Two-sided bounds on the three lowest D levels of charges −1, −2/3, +3 with masses 1, 2, ∞

Particles 1, 2 and 3 have charges −1, −2/3, +3 and masses 1, 2, ∞, and move in continuous space. With ħ = 1,
H = p₁²/2 + p₂²/4 − 3/r₁ − 2/r₂ + 2/(3r₁₂),
where r₁ and r₂ are measured from particle 3.
The D sector has L = 2 and even parity. Its continuum starts at E∞ = −4.5, the 1s energy of the pair (1, 3). Enclose its lowest levels E₁ ≤ E₂ ≤ E₃, relative to the binding energies Bₖ = E∞ − Eₖ.

Bounds and the final ranges are rounded outwards (lower ends down, upper ends up). Gaps, shortfalls and percentages in the text come from the printed numbers, unless stated otherwise.

Dropping the repulsion. Removing the positive term 2/(3r₁₂) lowers every level and leaves the hydrogenic energies −4.5/n₁² − 4/n₂², of which those with both particles above 1s lie in the continuum. So E₁ ≥ −4.944445 (1s3d), E₂ ≥ −4.750000 (1s4d), E₃ ≥ −4.660000 (1s5d) and E₄ ≥ −4.611112 (1s6d). Particle 1's orbital is named first. The radial functions begin 1s ∝ exp(−3r₁), 3d ∝ r₂² exp(−(4/3)r₂), 4d ∝ r₂²(1 − (1/3)r₂) exp(−r₂), 5d ∝ r₂²(1 − (8/15)r₂ + 0.0610r₂²) exp(−0.8r₂) and 6d ∝ r₂²(1 − (2/3)r₂ + (8/63)r₂² − 0.00705r₂³) exp(−(2/3)r₂).

Bazley's projection. Part of the repulsion can be put back: summed over the lowest j of these states, Cauchy–Schwarz gives 1/r₁₂ ≥ Σ |m⟩(D⁻¹)ₘₙ⟨n| with Dₘₙ = ⟨m|r₁₂|n⟩. For 1s3d, 1s4d, 1s5d and 1s6d,
D ≈ [2.67, −0.834, −0.325, −0.190; −0.834, 5.28, −1.54, −0.602; −0.325, −1.54, 8.64, −2.37; −0.190, −0.602, −2.37, 12.8],
(2/3)D⁻¹ ≈ [0.269, 0.0500, 0.0219, 0.0104; 0.0500, 0.145, 0.0314, 0.0134; 0.0219, 0.0314, 0.0886, 0.0182; 0.0104, 0.0134, 0.0182, 0.0562],
whose diagonal keeps 91%, 87%, 84% and 76% of their mean repulsions 0.296, 0.166, 0.106 and 0.0739. Adding such a matrix, unrounded, to the j energies and diagonalizing gives the bounds below, for some of the j tried. States left out keep their energies, and are named in brackets where they set a bound.
j | up to | E₁ ≥ | E₂ ≥ | E₃ ≥ | E₄ ≥
1 | 1s3d | −4.750000 (1s4d) | −4.695158 | −4.660000 (1s5d) | −4.611112 (1s6d)
2 | 1s4d | −4.702374 | −4.660000 (1s5d) | −4.611112 (1s6d) | −4.597013
3 | 1s5d | −4.702283 | −4.613335 | −4.611112 (1s6d) | −4.581633 (1s7d)
4 | 1s6d | −4.702205 | −4.613335 | −4.581633 (1s7d) | −4.572246
5 | 1s7d | −4.702153 | −4.613324 | −4.572295 | −4.562500 (1s8d)
6 | 1s8d | −4.702119 | −4.613310 | −4.572295 | −4.550082
15 | 1s17d | −4.702029 | −4.613263 | −4.572281 | −4.550080

Temple and Lehmann. Take the bound on E₄, rounded down, as ρ = −4.5501. No level lies between E₃ and ρ, so (H − E₃)(H + 4.5501) ≥ 0. Any ψ with ⟨H⟩ < −4.5501 and variance σ² then gives E₃ ≥ ⟨H⟩ − σ²/(−4.5501 − ⟨H⟩). Temple's bound uses the third Rayleigh–Ritz function, and Lehmann's the function that maximizes the right-hand side, among
ψ = [w₂²P(Ω) + w₁w₂P(Ω − 2) + w₁²P(Ω − 4)] exp(−3r₁ − 0.53r₂) + [w₁²P(Ω − 1) + w₁w₂P(Ω − 2)] exp(−0.47r₁ − 4r₂) + [w₂²P(Ω − 2) + w₁w₂P(Ω − 3)] exp(−2.3r₁ − 2.3r₂),
where wⱼ = xⱼ + iyⱼ, and each P(n) is any polynomial of degree n in r₁, r₂, r₁₂ (absent for n < 0). For φ = w₂² exp(−3r₁ − 0.53r₂), with θᵢ the angle at particle i,
Hφ/φ ≈ −4.5702 − 1.205/r₂ + 2/(3r₁₂),
[H, r₁₂]φ/φ ≈ −2.5/r₁₂ + 3 cos θ₁ + 0.265 cos θ₂ + w₁/(w₂r₁₂),
so a factor 1 + (4/9)r₁₂ cancels φ's pole at r₁₂ = 0. The table gives the Ritz upper bound, that function's variance, the two lower bounds, and the gap from Lehmann to Ritz.
Ω | terms | Ritz | σ² | Temple | Lehmann | gap/B₃ | seconds
1 | 5 | −4.255 | 0.00425 | – | – | – | 0.02
2 | 17 | −4.571 | 4.10e-4 | −4.591 | −4.586 | 0.21 | 0.05
3 | 43 | −4.5712 | 5.18e-5 | −4.5737 | −4.5730 | 0.025 | 0.2
4 | 90 | −4.57120 | 1.161e-5 | −4.57176 | −4.57155 | 0.0049 | 0.5
5 | 165 | −4.571210 | 2.78e-6 | −4.57135 | −4.571289 | 0.0011 | 2
6 | 275 | −4.571210 | 7.68e-7 | −4.571247 | −4.571230 | 2.8e-4 | 5
Up to Ω = 1 the Ritz value exceeds −4.5501, so no lower bound is given. Interval arithmetic certifies −4.571230 ≤ E₃ ≤ −4.571210, and the upper bound gives the scale B₃ ≈ 0.07121.

A certificate of 10 terms:
ψ = (1 − 0.324r₂ + 0.0167r₂² − 0.00000999r₁₂² + 0.000747r₂³) w₂² exp(−3r₁ − 0.53r₂) + (0.162 − 0.241r₂ − 0.192r₁ + 0.308r₁₂) w₂² exp(−2.3r₁ − 2.3r₂) + (−0.0434) w₁w₂ exp(−2.3r₁ − 2.3r₂)
has ⟨H⟩ ≈ −4.57092 and σ² ≈ 4.69e-5. Subtracting 4.69e-5/0.02082 gives E₃ ≥ −4.5732, which is 0.028 B₃ short of the upper bound. Refitting without each term in turn, with unrounded coefficients, multiplies the shortfall by 3.3, 2.1, 1.2, 1.0, 1.2, 1.1, 1.8, 1.3, 3.1, 1.1. With so few terms the bound is still weaker than Bazley's −4.572281.

Where the slack in E₃ is. By quadrature, each range of the larger distance holds these shares of the Ritz function's probability and variance:
max(r₁, r₂) | probability at Ω = 4 | σ² at Ω = 2 | σ² at Ω = 4
below 0.2 | < 0.1% | < 0.1% | < 0.1%
0.2 to 1 | 0.1% | 28.4% | 45.7%
1 to 10 | 20.7% | 69.2% | 50.6%
10 to 30 | 79.2% | 2.4% | 3.7%
above 30 | < 0.1% | < 0.1% | < 0.1%

Level 2. The lower bound on E₃, rounded down, now serves as ρ = −4.5713, with
ψ = [w₂²P(Ω) + w₁w₂P(Ω − 2) + w₁²P(Ω − 4)] exp(−3r₁ − 0.51r₂) + [w₁²P(Ω − 1) + w₁w₂P(Ω − 2)] exp(−0.45r₁ − 4r₂) + [w₂²P(Ω − 2) + w₁w₂P(Ω − 3)] exp(−2.3r₁ − 2.3r₂). Its first term has Hφ/φ ≈ −4.5650 − 1.235/r₂ + 2/(3r₁₂).
Ω | terms | Ritz | σ² | Temple | Lehmann | gap/B₂ | seconds
1 | 5 | −4.602 | 5.66e-4 | −4.621 | −4.617 | 0.13 | 0.02
2 | 17 | −4.6094 | 0.00150 | −4.649 | −4.6123 | 0.026 | 0.06
3 | 43 | −4.61115 | 3.33e-4 | −4.6196 | −4.61180 | 0.0058 | 0.2
4 | 90 | −4.61128 | 4.61e-5 | −4.6125 | −4.61144 | 0.0014 | 0.5
5 | 165 | −4.611293 | 5.75e-6 | −4.61144 | −4.611349 | 5.0e-4 | 1
6 | 275 | −4.6112939 | 1.41e-6 | −4.611330 | −4.611311 | 1.5e-4 | 5
At Ω = 2, by the unrounded values, Lehmann gives up about 0.022 in ⟨H⟩ to cut σ² from 0.00150 to 3.98e-4. So −4.611311 ≤ E₂ ≤ −4.6112939, and the upper bound gives the scale B₂ ≈ 0.1113.

A certificate of 9 terms:
ψ = (r₂ − 0.13r₂² − 0.036r₁r₂ + 0.036r₁r₁₂ − 0.0071r₂³ + 0.0054r₁r₂² − 0.0054r₁r₂r₁₂) w₂² exp(−3r₁ − 0.51r₂) + (1.7 − 0.98r₁) w₂² exp(−2.3r₁ − 2.3r₂)
has ⟨H⟩ ≈ −4.587397 and σ² ≈ 3.9572e-4. Subtracting 3.9572e-4/0.016097 gives E₂ ≥ −4.61199, which is 0.0063 B₂ short of the upper bound. Refitted without each term in turn, the shortfall grows by factors of 6.1, 2.0, 1.3, 1.3, 1.6, 1.4, 1.4, 1.1, 1.1.

Lehmann's bound on E₂ at Ω = 4, with other proved values of ρ, each rounded down, and its shortfall from the upper bound −4.6112939:
level that ρ bounds, and how | ρ | E₂ ≥ | shortfall/B₂
E₃, Bazley, j = 2 | −4.611112 | −4.696 | 0.76
E₃, Bazley, j = 15 | −4.5723 | −4.61166 | 0.0033
E₃, as above | −4.5713 | −4.61144 | 0.0013
Taking E∞ for ρ, as if no level lay between, would return −4.550, which exceeds the upper bound and is false.

Level 1. The lower bound on E₂, rounded down, now serves as ρ = −4.6114, with
ψ = [w₂²P(Ω) + w₁w₂P(Ω − 2) + w₁²P(Ω − 4)] exp(−3r₁ − 1.5r₂) + [w₁²P(Ω − 1) + w₁w₂P(Ω − 2)] exp(−1.3r₁ − 4r₂) + [w₂²P(Ω − 2) + w₁w₂P(Ω − 3)] exp(−3r₁ − 3r₂). Its first term has Hφ/φ ≈ −5.0625 + 0.25/r₂ + 2/(3r₁₂).
Ω | terms | Ritz | σ² | Temple | Lehmann | gap/B₁ | seconds
0 | 1 | −4.60 | 0.0519 | – | – | – | 0.01
1 | 5 | −4.680 | 0.0103 | −4.84 | −4.772 | 0.46 | 0.01
2 | 17 | −4.6955 | 0.00266 | −4.728 | −4.7032 | 0.039 | 0.06
3 | 43 | −4.69768 | 4.17e-4 | −4.7026 | −4.69854 | 0.0043 | 0.2
4 | 90 | −4.697894 | 4.37e-5 | −4.69840 | −4.697974 | 4.0e-4 | 0.5
5 | 165 | −4.6979090 | 3.50e-6 | −4.697950 | −4.6979167 | 3.9e-5 | 2
6 | 275 | −4.69790989 | 2.80e-7 | −4.6979132 | −4.69791075 | 4.3e-6 | 5
Up to Ω = 0 the Ritz value exceeds −4.6114, so no lower bound is given. At Ω = 2, by the unrounded values, Lehmann gives up about 0.0019 in ⟨H⟩ to cut σ² from 0.00266 to 7.79e-4. So −4.69791075 ≤ E₁ ≤ −4.69790989, and the upper bound gives the scale B₁ ≈ 0.1979.

A certificate of 8 terms:
ψ = (r₂ − 0.2r₂² − 0.072r₁r₂ + 0.069r₁r₁₂ + 0.089r₂³ + 0.0008r₁r₂r₁₂) w₂² exp(−3r₁ − 1.5r₂) + (0.51 + 0.31r₁₂) w₂² exp(−3r₁ − 3r₂)
has ⟨H⟩ ≈ −4.69672 and σ² ≈ 4.87e-4. Subtracting 4.87e-4/0.08532 gives E₁ ≥ −4.7025, which is 0.023 B₁ short of the upper bound. Refitted without each term in turn, the shortfall grows by factors of 9.0, 1.5, 2.5, 2.3, 3.4, 1.0, 2.0, 1.8. With so few terms the bound is still weaker than Bazley's −4.702029.

What mattered for E₁. With the space at Ω = 4 restricted in one way at a time, the unrounded bounds lie this far from the unrounded Ritz value at Ω = 6, in units of B₁:
restriction | terms | Ritz above | Lehmann below
full space | 90 | 7.7e-5 | 3.2e-4
without exp(−1.3r₁ − 4r₂) | 60 | 7.8e-5 | 4.2e-4
without exp(−3r₁ − 3r₂) | 76 | 5.7e-4 | 0.0011
no r₁₂ in P | 47 | 8.8e-4 | 0.044
even powers of r₁₂ in P | 60 | 1.8e-4 | 0.018
P linear in r₁₂ | 73 | 9.3e-5 | 0.0034
P quadratic in r₁₂ | 85 | 7.8e-5 | 4.9e-4
only the factor w₂² | 45 | 1.1e-4 | 0.0026
exact cusps for each factor and exponential | 60 | 4.0e-4 | 0.0020

Bazley's slack. At j = 15, with an eigenvector of about 0.892 1s3d − 0.449 1s4d − 0.044 1s5d − 0.023 1s6d + …, the bound E₁ ≥ −4.702029 falls short of the best upper bound by 0.021 B₁. By the unrounded bounds, adding the single state 2p2p recovers 5.5% of the shortfall, 2s3d 1.1%, 2p3p 6.5%, 3p2p 0.50%, 3d2s 0.0035% and 3s3d 0.099%. These gains needn't add, and these states together recover 12%.

What follows. Far out, particle 2 feels −4/(3r) and has reduced mass 2, so B = 16/(9ν²) defines an effective quantum number ν. The last 3 columns show how far each lower bound falls short of the best upper one, divided by that level's scale.
k | Bₖ | ν | no repulsion | Bazley | Lehmann
1 | 0.19790989 to 0.19791075 | 2.9971 to 2.9972 | 1.2 | 0.021 | 4.3e-6
2 | 0.1112939 to 0.1113110 | 3.9964 to 3.9968 | 1.2 | 0.018 | 1.5e-4
3 | 0.071210 to 0.071230 | 4.9958 to 4.9966 | 1.2 | 0.015 | 2.8e-4